The two lowest ¹P° levels of Be²⁺, with all forces screened at κ = 0.15

Two electrons move in continuous space around a fixed nucleus of charge 4. In atomic units,
H = p₁²/2 + p₂²/2 − 4exp(−0.15r₁)/r₁ − 4exp(−0.15r₂)/r₂ + exp(−0.15r₁₂)/r₁₂.
The ¹P° sector has L = 1, odd parity and symmetry in the positions of 1 and 2. Its continuum starts at E∞, the screened 1s energy of Be³⁺. Enclose its lowest levels E₁ ≤ E₂, relative to the binding energies Bₖ = E∞ − Eₖ, taking the bound on E₃ from a homotopy.

Bounds and the final ranges are rounded outwards (lower ends down, upper ends up), but Ritz values along the path to the nearest. Gaps, shortfalls and margins come from the printed numbers, unless stated otherwise.

The start. Dropping exp(−0.15r₁₂)/r₁₂ leaves H(0), two electrons in −4exp(−0.15r)/r. Counting nodes in interval arithmetic gives −7.41647345 ≤ E∞ ≤ −7.41647344. Every other orbital lies above −1.5, and twice that exceeds E∞, so below E∞ one electron stays in 1s. Screening raises a level by between 0 and 0.6:
orbital | Coulomb | screened ≥ | Coulomb + 0.6
2p | −2.0000 | −1.4527 | −1.4000
3p | −0.8889 | −0.4105 | −0.2889
4p | −0.5000 | −0.1037 | 0.1000
5p | −0.3200 | −0.0115 | 0.2800
There is no 6p level below −0.005.
Adding E∞, the lowest ¹P° levels of H(0) are at least −8.8692 (1s2p), −7.8270 (1s3p), −7.5202 (1s4p), −7.4280 (1s5p) and −7.4215 (all the rest).

The homotopy. H(t) = H(0) + t exp(−0.15r₁₂)/r₁₂ increases with t, so a lower bound on a level holds for all later t. Each step picks a t at which level j is still under the known bound ρ on level j + 1, and bounds level j by Temple's inequality, Eⱼ ≥ ⟨H⟩ − σ²/(ρ − ⟨H⟩), for a function of 129 terms with variance σ². It starts from H(0)'s level 5, and rounds each bound down:
t | known | ⟨H(t)⟩ | σ² | new
0.205 | E₅ ≥ −7.4215 | −7.42276 | 8.24e-7 | E₄ ≥ −7.4235
1 | E₄ ≥ −7.4235 | −7.43902 | 2.80e-5 | E₃ ≥ −7.4409
So the index falls from 5 to 3, and that level's Ritz value at t = 1 is −7.4391.

The lowest Ritz values along the path, in the homotopy's space of 129 terms, with – for those above E∞:
t | E₁ | E₂ | E₃ | E₄
0 | −8.8691 | −7.8269 | −7.5201 | −7.4280
0.25 | −8.6564 | −7.7541 | −7.4941 | −7.4218
0.5 | −8.4627 | −7.6888 | −7.4720 | −7.4179
0.75 | −8.2872 | −7.6308 | −7.4537 | –
1 | −8.1293 | −7.5802 | −7.4391 | –

Temple and Lehmann. Take the bound on E₃ as ρ = −7.4409. No level lies between E₂ and ρ, so (H − E₂)(H + 7.4409) ≥ 0. Any ψ with ⟨H⟩ < −7.4409 and variance σ² then gives E₂ ≥ ⟨H⟩ − σ²/(−7.4409 − ⟨H⟩). Temple's bound uses the second Rayleigh–Ritz function, and Lehmann's the function that maximizes the right-hand side, among
ψ = [w₂P(Ω) + w₁P(Ω − 2)] exp(−4r₁ − 1.3r₂) + w₂P(Ω − 2) exp(−6r₁ − 6r₂) + (1 ↔ 2),
where wⱼ = xⱼ + iyⱼ, and each P(n) is any polynomial of degree n in r₁, r₂, r₁₂ (absent for n < 0). The table gives the Ritz upper bound, that function's variance, the two lower bounds, and the gap from Lehmann to Ritz.
Ω | terms | Ritz | σ² | Temple | Lehmann | gap/B₂ | seconds
1 | 4 | −7.44 | 0.317 | – | – | – | 0.05
2 | 12 | −7.56 | 0.0660 | −8.12 | −7.79 | 1.4 | 0.2
3 | 28 | −7.576 | 0.0237 | −7.76 | −7.613 | 0.23 | 0.3
4 | 55 | −7.5797 | 0.00410 | −7.610 | −7.5842 | 0.027 | 0.9
5 | 96 | −7.58013 | 8.39e-4 | −7.5862 | −7.58070 | 0.0035 | 3
6 | 154 | −7.580191 | 1.05e-4 | −7.58095 | −7.580242 | 3.1e-4 | 5
Up to Ω = 1 the Ritz value exceeds −7.4409, so no lower bound is given. Interval arithmetic certifies −7.580242 ≤ E₂ ≤ −7.580191, and the upper bound gives the scale B₂ ≈ 0.1637.

A certificate of 9 terms:
ψ = (1 − 0.27r₂ + 0.19r₁₂ − 0.056r₁r₂ + 0.057r₁r₁₂ − 0.071r₁₂² − 0.072r₂³ + 0.011r₂r₁₂²) w₂ exp(−4r₁ − 1.3r₂) + (0.66r₁₂) w₂ exp(−6r₁ − 6r₂) + (1 ↔ 2)
has ⟨H⟩ ≈ −7.5734 and σ² ≈ 0.01083. Subtracting 0.01083/0.1325 gives E₂ ≥ −7.656, which is 0.46 B₂ short of the upper bound. Refitting without each term in turn, with unrounded coefficients, multiplies the shortfall by 3.6, 1.4, 1.7, 1.1, 1.1, 1.5, 7.8, 1.2, 1.2.

What mattered for E₂. With the space at Ω = 5 restricted in one way at a time, the unrounded bounds lie this far from the unrounded Ritz value at Ω = 6, in units of B₂:
restriction | terms | Ritz above | Lehmann below
full space | 96 | 3.3e-4 | 0.0031
without exp(−6r₁ − 6r₂) | 76 | 7.3e-4 | 0.025
no r₁₂ in P | 41 | 0.0063 | 0.40
even powers of r₁₂ in P | 60 | 0.0017 | 0.33
P linear in r₁₂ | 68 | 4.6e-4 | 0.064
P quadratic in r₁₂ | 84 | 3.4e-4 | 0.0070
only the factor w₂ | 76 | 3.6e-4 | 0.0038

Level 1. The lower bound on E₂, rounded down, now serves as ρ = −7.581, with
ψ = [w₂P(Ω) + w₁P(Ω − 2)] exp(−4r₁ − 2.5r₂) + w₂P(Ω − 2) exp(−6r₁ − 6r₂) + (1 ↔ 2).
Ω | terms | Ritz | σ² | Temple | Lehmann | gap/B₁ | seconds
0 | 1 | −7.56 | 2.69 | – | – | – | 0.03
1 | 4 | −8.03 | 0.488 | −9.2 | −8.60 | 0.80 | 0.05
2 | 12 | −8.117 | 0.139 | −8.38 | −8.151 | 0.048 | 0.2
3 | 28 | −8.1280 | 0.0257 | −8.175 | −8.1317 | 0.0052 | 0.5
4 | 55 | −8.12922 | 0.00318 | −8.1351 | −8.12958 | 5.0e-4 | 1
5 | 96 | −8.129330 | 3.39e-4 | −8.12995 | −8.129367 | 5.2e-5 | 2
6 | 154 | −8.1293392 | 3.01e-5 | −8.129395 | −8.1293425 | 4.6e-6 | 4
Up to Ω = 0 the Ritz value exceeds −7.581, so no lower bound is given. At Ω = 2, by the unrounded values, Lehmann gives up about 0.012 in ⟨H⟩ to cut σ² from 0.139 to 0.0234. So −8.1293425 ≤ E₁ ≤ −8.1293392, and the upper bound gives the scale B₁ ≈ 0.7129.

A certificate of 8 terms:
ψ = (r₂ − 0.37r₂² − 0.27r₁r₂ + 0.26r₁r₁₂ + 0.32r₂³) w₂ exp(−4r₁ − 2.5r₂) + (0.19 − 0.16r₂) w₁ exp(−4r₁ − 2.5r₂) + (0.18) w₂ exp(−6r₁ − 6r₂) + (1 ↔ 2)
has ⟨H⟩ ≈ −8.1240 and σ² ≈ 0.0364. Subtracting 0.0364/0.543 gives E₁ ≥ −8.192, which is 0.088 B₁ short of the upper bound. Refitted without each term in turn, the shortfall grows by factors of 8.8, 1.5, 3.3, 3.4, 2.6, 2.7, 1.9, 1.6.

Where the slack in E₁ is. By quadrature, each range of the larger distance holds these shares of the Ritz function's probability and variance:
max(r₁, r₂) | probability at Ω = 5 | σ² at Ω = 2 | σ² at Ω = 5
below 0.1 | < 0.1% | 3.8% | 23.2%
0.1 to 0.5 | 1.2% | 60.8% | 34.1%
0.5 to 2 | 66.9% | 27.8% | 18.0%
2 to 4 | 30.8% | 7.0% | 16.9%
above 4 | 1.1% | 0.6% | 7.8%

What the starting level buys:
start at t = 0 | steps in t | E₃ ≥ | margin over E₂'s upper bound, in B₂
E₃ ≥ −7.5202 | none | −7.5202 | 0.37
E₄ ≥ −7.428 | 1 | −7.4416 | 0.85
E₅ ≥ −7.4215 | 0.205, 1 | −7.4409 | 0.85

What follows. One unit of energy is about 27.211 eV, and the approximate values come from the lower ends. The last 2 columns show how far each lower bound falls short of the best upper one, divided by that level's scale.
k | Bₖ | ≈ Bₖ in eV | H(0) | Lehmann
1 | 0.7128657 to 0.7128691 | 19.4 | 1.0 | 4.6e-6
2 | 0.163717 to 0.163769 | 4.45 | 1.5 | 3.1e-4
The third ¹P° level is bound by at most 0.025.